The first gap of a non-separable three-dimensional optical lattice, without searching the zone

An atom in the infinite continuum has H = −(∂x² + ∂y² + 0.75∂z²) + V, of period 2π in each coordinate, with

V = −2 C₁ − 2 C₂ − 2 C₃ + 3 C₄ − 0.8 C₅ + 2 C₆
C₁ = cos x
C₂ = cos y
C₃ = cos z
C₄ = cos x cos y
C₅ = cos x cos y cos z
C₆ = cos x cos 2z

All quantities are dimensionless, and Eₙ(k) is the nth Bloch level. Bound Δ = min E₂(k) − max E₁(k).

Bounds are rounded outwards (lower ones down, upper ones up). Percentages and bounds on Δ come from the printed numbers.

First compare with separable potentials. For factors in [−1, 1], a product falls short of 1 by at most the sum of their shortfalls, and is at most the mean of their squares. Both bounds are exact at the origin:

−1 + cos x + cos y ≤ C₄ ≤ 1/2 + (1/4) cos 2x + (1/4) cos 2y
−2 + cos x + cos y + cos z ≤ C₅ ≤ 1/2 + (1/6) cos 2x + (1/6) cos 2y + (1/6) cos 2z
−1 + cos x + cos 2z ≤ C₆ ≤ 1/2 + (1/4) cos 2x + (1/4) cos 4z
V ≥ V₋ = −5.4 + 3 cos x − (2/15) cos 2x + cos y − (2/15) cos 2y − 2 cos z + (28/15) cos 2z
V ≤ V₊ = 4.1 − 2.8 cos x + 1.25 cos 2x − 2.8 cos y + 0.75 cos 2y − 2.8 cos z + 0.5 cos 4z

Their bands are sums of one-dimensional bands, whose edges are periodic or antiperiodic levels. Leaving out the constants:

axis | V₋: band 1 starts above | V₋: band 2 starts above | V₊: band 1 ends below
x | −1.898 | 0.348 | −1.334
y | −0.405 | 0.626 | −1.435
z | −0.981 | −0.554 | −1.813

So E₁ ≤ 4.1 − 1.334 − 1.435 − 1.813 = −0.482 and, exciting along z, E₂ ≥ −5.4 − 1.898 − 0.405 − 0.554 = −8.257. These bounds overlap, so they don't decide whether there is a gap.

Next put walls at x, y, z = ±π. Every Bloch state is allowed by free (Neumann) walls, and every state within hard (Dirichlet) walls obeys any Bloch condition. So at all k, E₂ is at least the second free level N₂, and E₁ at most the first hard level D₁. The box's states separate by parity. Term by term V ≥ −(2×1 + 2×1 + 2×1 + 3×1 + 0.8×1 + 2×1) = −11.8, and subdividing the cell proves V ≥ v = −6.21.

The factor cosⁿ(x/2) vanishes on the walls, and has ⟨−∂x²⟩ = n²/(8n − 4) and ⟨cos hx⟩ = n!²/[(n − h)!(n + h)!]. The product with n = 1, 2 and 2 has kinetic energy 1/4 + 1/3 + 1/4, and ⟨C₁⟩ = 1/2, ⟨C₂⟩ = 2/3, ⟨C₃⟩ = 2/3, ⟨C₄⟩ = 1/3, ⟨C₅⟩ = 2/9 and ⟨C₆⟩ = 1/12. So D₁ ≤ −1.844.

N₂ is the least of the second all-even free level and the other parities' lowest ones.

In large bases of sines and cosines, Ritz's method and a Schur complement, with V ≥ −6.21 on the omitted functions, give:

walls | first function | its energy | lowest level | second level
free | 1 | 0 | [−2.583, −2.582] | [−1.908, −1.907]
free | sin(z/2) | 1.1875 | [−1.566, −1.565] | –
free | sin(y/2) | 1.25 | [−1.835, −1.834] | –
free | sin(x/2) | 1.25 | [−2.490, −2.489] | –
free | sin(y/2) sin(z/2) | 2.4375 | [−1.402, −1.401] | –
free | sin(x/2) sin(z/2) | 2.4375 | [−0.431, −0.430] | –
free | sin(x/2) sin(y/2) | 3.25 | [−0.301, −0.300] | –
free | sin(x/2) sin(y/2) sin(z/2) | 4.5375 | [1.125, 1.126] | –
hard | cos(x/2) cos(y/2) cos(z/2) | −1.6625 | [−2.000, −1.999] | –

So N₂ ≥ −2.490, from the sin(x/2) level, D₁ ≤ −1.999, and Δ ≥ −0.491. Conversely, E₂ ≤ −2.161 at k = (1/2, 0, 0) and E₁ ≥ −2.488 at (1/2, 1/2, 1/2), so Δ ≤ 0.327. Here the bound on D₁ is 0.489 above that on E₁ and the bound on N₂ is 0.329 below that on E₂. Smaller bases, with at least one function for each level, fall short of that upper bound on Δ as follows.

kinetic energy up to | free functions | N₂ ≥ | D₁ ≤ | Δ ≥ | relative shortfall | time
1 | 13 | −6.00 | −1.66 | −4.34 | 1427% | 37 ms
2.5 | 36 | −4.80 | −1.79 | −3.01 | 1020% | 85 ms
5 | 88 | −2.71 | −1.92 | −0.79 | 342% | 37 ms
10 | 213 | −2.50 | −1.99 | −0.51 | 256% | 56 ms
20 | 548 | −2.49 | −1.99 | −0.50 | 253% | 0.1 s

Moving one pair of walls to 0 and 2π gives N₂ ≥ −2.162 and D₁ ≤ −2.487 for x; N₂ ≥ −2.566 and D₁ ≤ −1.818 for y; N₂ ≥ −2.581 and D₁ ≤ −1.182 for z. The best of these proves Δ ≥ 0.325.